Density-matrix bounds for PH₂⁻ as H1–P–H2 bends, (8e, 6o)

The model geometry is C2v, with these bond lengths in Å: each P–H 1.45. Angle: H1–P–H2 91°. From there the angle H1–P–H2 is set to θ = 75°, 90°, 105°, 120°, 135°, 150° and 165°. At each point H is the Coulomb Hamiltonian of 8 electrons in the 6 natural orbitals of a ¹A₁ CASSCF/def2-TZVP solution, with 5 inner orbitals (3 a₁, 1 b₁, 1 b₂) kept full. This finite model is defined by its integrals in double precision, and its lower bounds say nothing about the continuum.

Orbitals at 90° (C2v labels; main atomic weights):
1 (b₁): P 3pπ
2 (a₁): on P; P 3s 80%, H 1s 8%
3 (a₁): σ(P–H); P 3p 57%, H 1s 42%
4 (b₂): σ(P–H); H 1s 57%, P 3p 42%
5 (b₂): σ*(P–H); P 3p 57%, H 1s 42%
6 (a₁): σ*(P–H); H 1s 47%, P 3p 36%

E(θ) is H's lowest singlet eigenvalue, in millihartree (mEh) from −341.873 hartree. The correlation energy will mean its depth below the restricted Hartree–Fock solution of H that is reached from Φ, the closed-shell determinant of these orbitals with most weight in that state. How do the lower bounds hold up along this path, and do MP2 or coupled cluster fall below them?

Energy bounds are rounded outwards (lower ones down, upper ones up), and MP2, CCSD and CCSD(T) energies towards E. The bounds' gaps, and the percentages that follow, come from the printed numbers.

⟨H⟩ is linear in the one- and two-electron density matrices (the moments), so its minimum under conditions that every state obeys is a lower bound, here certified in interval arithmetic. The minimizing moments are called the optimum. With annihilators a, occupations n = a†a and their total N, ⟨B†B⟩ ≥ 0 for any linear combination B of monomials aa (D), a†a† (Q) or a†a (G). For aaa (T1) or a†aa (T2), the three-electron terms cancel in ⟨B†B + BB†⟩ ≥ 0. The moments are spin-invariant, and obey the sum rules ⟨X(N − 8)⟩ = ⟨XS_z⟩ = 0 for X = 1 or a†a.

Full CI gives the trial state Ψ (¹A₁), which is numerically exact, so the gaps below are the lower bounds' own slack.
θ | natural occupations | weight of Φ | correlation energy | E ≤
75° | 2.00 2.00 1.98 1.97 0.04 0.02 | 0.97 | 34.2 | −24.532
90° | 2.00 2.00 1.98 1.97 0.03 0.02 | 0.97 | 32.4 | −32.215
105° | 2.00 2.00 1.98 1.97 0.03 0.03 | 0.97 | 32.5 | −28.574
120° | 2.00 2.00 1.98 1.97 0.03 0.02 | 0.97 | 33.7 | −14.464
135° | 2.00 2.00 1.97 1.97 0.04 0.02 | 0.97 | 35.8 | 8.841
150° | 2.00 2.00 1.96 1.96 0.06 0.02 | 0.96 | 38.9 | 39.484
165° | 2.00 1.99 1.96 1.95 0.08 0.02 | 0.95 | 42.1 | 73.890

Lower bounds, with each gap as a share of the correlation energy:
θ | DQ | DQG | DQG+T1 | DQG+T1+T2
75° | −50.9 (77%) | −25.864 (3.9%) | −25.280 (2.2%) | −24.537 (0.015%)
90° | −45.54 (41%) | −33.263 (3.2%) | −32.677 (1.4%) | −32.218 (0.0093%)
105° | −44.93 (50%) | −29.679 (3.4%) | −29.160 (1.8%) | −28.578 (0.012%)
120° | −34.19 (59%) | −15.648 (3.5%) | −15.105 (1.9%) | −14.469 (0.015%)
135° | −11.12 (56%) | 7.600 (3.5%) | 8.228 (1.7%) | 8.835 (0.017%)
150° | 21.23 (47%) | 38.218 (3.3%) | 38.934 (1.4%) | 39.476 (0.021%)
165° | 56.49 (41%) | 72.732 (2.8%) | 73.332 (1.3%) | 73.878 (0.029%)
mean seconds | 0.04 | 0.08 | 0.1 | 0.4

Next is the DQG optimum, uncertified. An eigenvalue is the least value of a condition's mean square over B with coefficients of norm 1 (– if above −10⁻⁵).
θ | DQG gap | largest difference from Ψ's occupations | T1 eigenvalue | T2 eigenvalue | gap closed by T1
75° | 1.332 | 0.0027 | −0.00098 | −0.0023 | 44%
90° | 1.048 | 0.0019 | −0.0010 | −0.0023 | 56%
105° | 1.105 | 0.0018 | −0.00091 | −0.0019 | 47%
120° | 1.184 | 0.0018 | −0.00094 | −0.0020 | 46%
135° | 1.241 | 0.0021 | −0.0012 | −0.0021 | 51%
150° | 1.266 | 0.0027 | −0.0014 | −0.0023 | 57%
165° | 1.158 | 0.0033 | −0.0013 | −0.0023 | 52%

At 75°, where the DQG gap is largest in mEh, Ψ has the leading weights |222200⟩ 0.971, |221111⟩ 0.011, |222020⟩ 0.0075 (digits are occupations of that point's natural orbitals, in order). The DQG optimum violates T2, for example on orbitals 3, 4 [σ(P–H)] and 5, 6 [σ*(P–H)]. Take B₁ = a†₅↓a₆↑a₄↑ and B₂ = a†₆↓a₆↑a₃↑ (braces are anticommutators).
rounded mean of | Ψ | DQG
{B₁†, B₁} = n₄↑(1−n₅↓)n₆↑ + (1−n₄↑)n₅↓(1−n₆↑) = n₅↓ − n₄↑n₅↓ + n₄↑n₆↑ − n₅↓n₆↑ | 0.0108 | 0.0130
{B₂†, B₂} = n₃↑n₆↑(1−n₆↓) + (1−n₃↑)(1−n₆↑)n₆↓ | 0.0044 | 0.0036
{B₁†, B₂} = −[n₆↑ + (1−n₆↑)]a†₄↑a†₆↓a₅↓a₃↑ = −a†₄↑a†₆↓a₅↓a₃↑ | 0.0064 | 0.0075
In the last column the cross term's size exceeds the Cauchy–Schwarz limit √(0.0130×0.0036) = 0.0068. For B = B₁ − 2B₂, ⟨B†B + BB†⟩ = 0.0130 + 4×0.0036 − 4×0.0075 = −0.0026, against 0.0028 in Ψ. Alone, this 2×2 block gives E ≥ −25.806, closing 4.4% of the gap.

That optimum also violates T1, for example on orbitals 3, 4 [σ(P–H)] and 6 [σ*(P–H)]. Take B₁ = a₆↑a₄↓a₄↑ and B₂ = a₆↑a₃↓a₃↑.
rounded mean of | Ψ | DQG
{B₁†, B₁} = n₄↑n₄↓n₆↑ + (1−n₄↑)(1−n₄↓)(1−n₆↑) = 1 − n₄↑ − n₄↓ − n₆↑ + n₄↑n₄↓ + n₄↑n₆↑ + n₄↓n₆↑ | 0.01084 | 0.01305
{B₂†, B₂} = n₃↑n₃↓n₆↑ + (1−n₃↑)(1−n₃↓)(1−n₆↑) | 0.00598 | 0.00393
{B₁†, B₂} = [n₆↑ + (1−n₆↑)]a†₄↑a†₄↓a₃↓a₃↑ = a†₄↑a†₄↓a₃↓a₃↑ | 0.00723 | 0.00737
In the last column the cross term's size exceeds the Cauchy–Schwarz limit √(0.01305×0.00393) = 0.00716. For B = B₁ − 2B₂, ⟨B†B + BB†⟩ = 0.01305 + 4×0.00393 − 4×0.00737 = −0.00071, against 0.00584 in Ψ. Alone, this 2×2 block gives E ≥ −25.860, closing 0.3% of the gap.

At 90°, Ψ has the leading weights |222200⟩ 0.973, |221111⟩ 0.010, |222020⟩ 0.0054. The DQG optimum violates T2, for example on orbitals 3, 4 [σ(P–H)] and 5 [σ*(P–H)]. Take B₁ = a†₄↓a₅↑a₃↑ and B₂ = a†₃↓a₅↑a₄↑.
rounded mean of | Ψ | DQG
{B₁†, B₁} = n₃↑(1−n₄↓)n₅↑ + (1−n₃↑)n₄↓(1−n₅↑) = n₄↓ − n₃↑n₄↓ + n₃↑n₅↑ − n₄↓n₅↑ | 0.0083 | 0.0097
{B₂†, B₂} = (1−n₃↓)n₄↑n₅↑ + n₃↓(1−n₄↑)(1−n₅↑) | 0.0056 | 0.0033
{B₁†, B₂} = −[n₅↑ + (1−n₅↑)]a†₃↑a†₃↓a₄↓a₄↑ = −a†₃↑a†₃↓a₄↓a₄↑ | −0.0065 | −0.0064
In the last column the cross term's size exceeds the Cauchy–Schwarz limit √(0.0097×0.0033) = 0.0057. For B = B₁ + 2B₂, ⟨B†B + BB†⟩ = 0.0097 + 4×0.0033 − 4×0.0064 = −0.0027, against 0.0047 in Ψ. Alone, this 2×2 block gives E ≥ −33.205, closing 5.5% of the gap.

That optimum also violates T1, for example on orbitals 3, 4 [σ(P–H)] and 6 [σ*(P–H)]. Take B₁ = a₆↑a₄↓a₄↑ and B₂ = a₆↑a₃↓a₃↑.
rounded mean of | Ψ | DQG
{B₁†, B₁} = n₄↑n₄↓n₆↑ + (1−n₄↑)(1−n₄↓)(1−n₆↑) = 1 − n₄↑ − n₄↓ − n₆↑ + n₄↑n₄↓ + n₄↑n₆↑ + n₄↓n₆↑ | 0.0089 | 0.0100
{B₂†, B₂} = n₃↑n₃↓n₆↑ + (1−n₃↑)(1−n₃↓)(1−n₆↑) | 0.0057 | 0.0032
{B₁†, B₂} = [n₆↑ + (1−n₆↑)]a†₄↑a†₄↓a₃↓a₃↑ = a†₄↑a†₄↓a₃↓a₃↑ | 0.0065 | 0.0064
In the last column the cross term's size exceeds the Cauchy–Schwarz limit √(0.0100×0.0032) = 0.0057. For B = B₁ − 2B₂, ⟨B†B + BB†⟩ = 0.0100 + 4×0.0032 − 4×0.0064 = −0.0028, against 0.0057 in Ψ. Alone, this 2×2 block gives E ≥ −33.206, closing 5.4% of the gap.

At 165°, Ψ has the leading weights |222200⟩ 0.952, |222020⟩ 0.017, |220220⟩ 0.012. The DQG optimum violates T1, for example on orbitals 1 [on P], 3, 4 [σ(P–H)] and 5, 6 [σ*(P–H)]. Take B₁ = a₅↓a₄↑a₁↑, B₂ = a₆↑a₃↑a₁↓ and B₃ = a₆↓a₄↑a₃↑, with {B₁†, B₂} = 0.
rounded mean of | Ψ | DQG
{B₁†, B₁} = n₁↑n₄↑n₅↓ + (1−n₁↑)(1−n₄↑)(1−n₅↓) = 1 − n₁↑ − n₄↑ − n₅↓ + n₁↑n₄↑ + n₁↑n₅↓ + n₄↑n₅↓ | 0.01885 | 0.01874
{B₂†, B₂} = n₁↓n₃↑n₆↑ + (1−n₁↓)(1−n₃↑)(1−n₆↑) | 0.00373 | 0.00347
{B₃†, B₃} = n₃↑n₄↑n₆↓ + (1−n₃↑)(1−n₄↑)(1−n₆↓) | 0.00079 | 0.00054
{B₁†, B₃} = [n₄↑ + (1−n₄↑)]a†₁↑a†₅↓a₆↓a₃↑ = a†₁↑a†₅↓a₆↓a₃↑ | −0.00201 | −0.00232
{B₂†, B₃} = −[n₃↑ + (1−n₃↑)]a†₁↓a†₆↑a₆↓a₄↑ = −a†₁↓a†₆↑a₆↓a₄↑ | 0.00104 | 0.00147
For B = B₁ − 2B₂ + 5B₃, the last column gives ⟨B†B + BB†⟩ = 0.01874 + 4×0.00347 + 25×0.00054 − 10×0.00232 − 20×0.00147 = −0.00648, against 0.01262 in Ψ. Alone, this 3×3 block, the better of two tried, gives E ≥ 72.758, closing 2.2% of the gap.

MP2, CCSD (iterated from the CISD amplitudes) and CCSD(T) are floating-point values for the same H, on the restricted Hartree–Fock solution that Φ relaxes to.
θ | HOMO–LUMO gap (hartree) | MP2 | CCSD | CCSD(T)
75° | 0.60 | −13.3 | −24.488 | −24.520
90° | 0.64 | −21.2 | −32.173 | −32.203
105° | 0.68 | −17.6 | −28.481 | −28.548
120° | 0.63 | −3.0 | −14.322 | −14.424
135° | 0.55 | 21.5 | 9.015 | 8.891
150° | 0.47 | 54.0 | 39.670 | 39.540
165° | 0.40 | 90.8 | 74.069 | 73.953
All the values shown lie above the upper bounds, and so above E.

One point's lower bound and another's upper bound enclose E(165°) − E(90°), which the trial energies put at 106.105.
conditions | at least | at most | width over that
DQG | 72.732 − (−32.215) = 104.947 | 73.890 − (−33.263) = 107.153 | 2.1%
DQG+T1 | 73.332 − (−32.215) = 105.547 | 73.890 − (−32.677) = 106.567 | 0.96%
DQG+T1+T2 | 73.878 − (−32.215) = 106.093 | 73.890 − (−32.218) = 106.108 | 0.014%
DQG proves that 90° is the lowest of these points in this orbital space, whereas DQ cannot rule out 75°, 105° or 120°.